22 particles with the Coulomb repulsion 1/r in a periodic 2D cell

22 identical classical particles lie in a periodic cell of area 22, which is a 60° rhombus. They and their images interact by v(r) = 1/r, in a uniform neutralizing background. Enclose e₀, the least value of the energy per particle e.

Bounds, including those on the frustration, are rounded outwards (lower ones down, upper ones up) after allowing for numerical error, which can move even a round value. Gaps come from the printed bounds.

The edges are 5.04, 5.04, and the wave exp(2πik·x) with indices (n₁ n₂) has k² = q/19.053, where q = n₁² + n₂² − n₁n₂. Take Ewald's split v = s + w with s = erfc(√π r)/r, and let a hat denote the Fourier transform. Then e = b + ½ Σ s(r) + ½ Σ m ŵ(k). The first sum is over a particle's partners and images, averaged over particles, and the second over k ≠ 0, with m = |Σ exp(2πik·x)|²/484. The constant is b = [−ŝ(0) − w(0)]/2 = −2. Both sums are nonnegative, so e₀ ≥ −2.0001.

A Bravais lattice fits if its reciprocal basis has integer indices with determinant ±22. The best found are:
basis | q | first three r (partners) | ½ Σ s | ½ Σ m ŵ | e, at most
(5 3) (1 5) | 19, 21 | 0.999 (2), 1.05 (2), 1.212 (2) | 0.022402 | 0.022402 | −1.95519
(1 4) (6 2) | 13, 28 | 0.826 (2), 1.212 (2), 1.431 (2) | 0.04881 | 0.04881 | −1.9023
(4 2) (1 6) | 12, 31 | 0.794 (2), 1.276 (2), 1.394 (2) | 0.06031 | 0.06031 | −1.8793
(1 3) (8 2) | 7, 52 | 0.606 (2), 1.212 (2), 1.652 (2) | 0.2143 | 0.2143 | −1.571
The best of 304 numerical descents is lower by 0.00014. A particle's nearest partners average 0.27 at 0.96–0.97, 2.36 at 0.99–1.03, 0.18 at 1.05, 1.18 at 1.07–1.08, 0.73 at 1.11–1.12 and 0.18 at 1.13, and its verified energy gives e₀ ≤ −1.95533.

Following Delsarte and Yudin, move a function g(x) = Σ g_k cos(2πk·x)/22 from the first sum to the second. Both stay nonnegative if g lies below s summed over images and g_k ≥ −ŵ(k), and the bound rises by [g₀ − g(0)]/2. Linear programs find g, and Taylor bounds on boxes prove the inequality. Gaps are relative to the 0.0447 between b and the upper bound. Unused waves have g_k = 0, so their ½ Σ m ŵ is dropped, which is listed for the best trial on the same scale. The relaxed (dual) optimum can give an unused wave an impossible m ≤ −0.002, and the first with k² < 5.5 is named.
q up to | waves | lower bound | gap | dropped | violated | seconds
4 | 18 | −1.9962 | 91% | 50% | m(3 2) = −0.28 | 0.05
12 | 42 | −1.9844 | 65% | 50% | m(4 3) = −0.18 | 0.08
21 | 84 | −1.9687 | 30% | 3.1% | m(6 5) = −0.15 | 0.1
39 | 150 | −1.95998 | 10% | under 0.1% | m(7 6) = −0.058 | 0.07
64 | 240 | −1.95959 | 9.5% | under 0.1% | m(9 7) = −0.013 | 0.1
93 | 348 | −1.95954 | 9.4% | under 0.1% | m(11 9) = −0.031 | 0.2
So −1.95954 ≤ e₀ ≤ −1.95533.

Some waves of the best certificate, with m averaged over those related by symmetry (uncertified; 0 means zero within the solvers' tolerance):
indices | number | q | k | ŵ | ŵ + g_k | m, relaxed | m, trial
(1 1) | 6 | 1 | 0.229 | 2.47 | 2.52 | 0 | 1×10⁻⁶
(2 1) | 6 | 3 | 0.397 | 0.806 | 0.826 | 0 | 4×10⁻⁶
(2 2) | 6 | 4 | 0.458 | 0.547 | 0.558 | 0 | 2×10⁻⁵
(3 2) | 12 | 7 | 0.606 | 0.212 | 0.202 | 0 | 0.0001
(3 3) | 6 | 9 | 0.687 | 0.124 | 0.108 | 0 | 3×10⁻⁵
(4 2) | 6 | 12 | 0.794 | 0.0588 | 0.0410 | 0 | 7×10⁻⁶
(4 3) | 12 | 13 | 0.826 | 0.0465 | 0.0290 | 0 | 0.0021
(4 4) | 6 | 16 | 0.916 | 0.0236 | 0.00687 | 0 | 2×10⁻⁵
(5 3) | 12 | 19 | 0.999 | 0.0123 | 0 | 0.0029 | 0.10
(5 4) | 12 | 21 | 1.050 | 0.00809 | 0 | 0.35 | 0.26
(5 5) | 6 | 25 | 1.145 | 0.00357 | 0 | 0.25 | 0.0063
(6 3) | 6 | 27 | 1.190 | 0.00239 | 0 | 0.049 | 0.0002
(6 4) | 12 | 28 | 1.212 | 0.00196 | 0 | 0.0035 | 0.097
(6 5) | 12 | 31 | 1.276 | 0.00109 | 0.00020 | 0 | 0.0063
(7 6) | 12 | 43 | 1.502 | 0.000111 | 0.0022 | 0 | 0.033
Over all waves, and from unrounded values, the trial's ½ Σ (ŵ + g_k) m is 41% of the gap, with 11% from (7 6), and its pairs' s − g is the rest.

The infinite triangular crystal has e = −1.960516. This cell provably frustrates it, by between 0.00097 and 0.0052 per particle.